A ±J spin glass on the honeycomb lattice, repeating every 18 sites

The infinite honeycomb lattice consists of the integer points (x, y) with x − y not divisible by 3, with metric R² = x² + xy + y². Spins σ = ±1 have H = −Σ J σσ′, with bonds on the pairs at R² = 1. The couplings have periods (3,3) and (−3,6). A cell's sites are a (1,0), b (0,1), c (2,1), d (0,2), e (1,2), f (3,2), g (−1,3), h (1,3), i (2,3), j (−1,4), k (0,4), l (2,4), m (−2,5), n (0,5), o (1,5), p (−1,6), q (1,6), r (0,7). Two letters name a bond, which may cross into the next cell. Unless listed, J = 1.

Sample 1: J = −1 on ab, bd, ce, cp, cr, fi, fm, hi, jk, jm, kn, qr.
Sample 2: J = −1 on ab, ap, de, dg, eh, fi, gj, hi, il, jm, kn.
Sample 3: J = −1 on ab, ap, bl, fi, fr, hi, hk, jm, kn.
Sample 4: J = −1 on ap, bl, cr, dg, gj, kn.

Bound each sample's ground-state energy per cell, E₀, over all configurations of the infinite lattice.

Per cell, E = −S + 2W, where S is the sum of the strengths |J|, and W is that sum over the broken (positive) terms. A loop with a negative product of J is frustrated: it must break a bond. If such loops are weighted so that those through each term add to at most its strength, their total weight is at most W. Those tried here repeat no letter, and loops must close in the infinite lattice.

Sample 1 has S = 27. Its shortest candidates have 6 terms (ablifm, amjknp, bdgqol, cpnoqr, dehkjg, fmjgqr), and the best weights give W ≥ 3.
The certificate puts weight 1 on ablifm, cpnoqr, dehkjg. So E₀ ≥ −27 + 2·3 = −21.
Setting σ = −1 only on b, c, g, i, j, l, n, o, q breaks dg, fm, np, so W = 3 and E₀ = −21. A ground state can break terms with spare strength only at zero density, and here these are ap, bd, ce, fr, gq, hi, jm, kn, lo.

Sample 2 has S = 27. Its shortest candidates have 6 terms (abdecp, ablifm, amjknp, bdgqol, cehifr, hilonk), and the best weights give W ≥ 3.
The certificate puts weight 1 on amjknp, bdgqol, cehifr. So E₀ ≥ −27 + 2·3 = −21.
Setting σ = +1 only on a, d, h, i, j, k breaks am, bd, hi, so W = 3 and E₀ = −21. Strength is spare on ab, cp, de, fm, gj, hk, il, no, qr.

Sample 3 has S = 27. Its shortest candidates have 6 terms (ablifm, amjknp, bdgqol, cehifr, dehkjg, hilonk), and the best weights give W ≥ 3.
The certificate puts weight 1 on amjknp, bdgqol, cehifr. So E₀ ≥ −27 + 2·3 = −21.
Setting σ = +1 only on a, f, i, k, l, m breaks fi, jk, lo, so W = 3 and E₀ = −21. Strength is spare on ab, cp, de, fm, gj, hk, il, no, qr.

Sample 4 has S = 27. Its shortest candidates have 6 terms (abdecp, ablifm, cehifr, cpnoqr, fmjgqr, hilonk), and the best weights give W ≥ 3.
The certificate puts weight 1 on abdecp, fmjgqr, hilonk. So E₀ ≥ −27 + 2·3 = −21.
Setting σ = +1 only on c, g, l, n, o, p, q breaks ce, il, qr, so W = 3 and E₀ = −21. Strength is spare on am, bl, cr, dg, eh, fi, jk, np, oq.

All this took 0.3 s.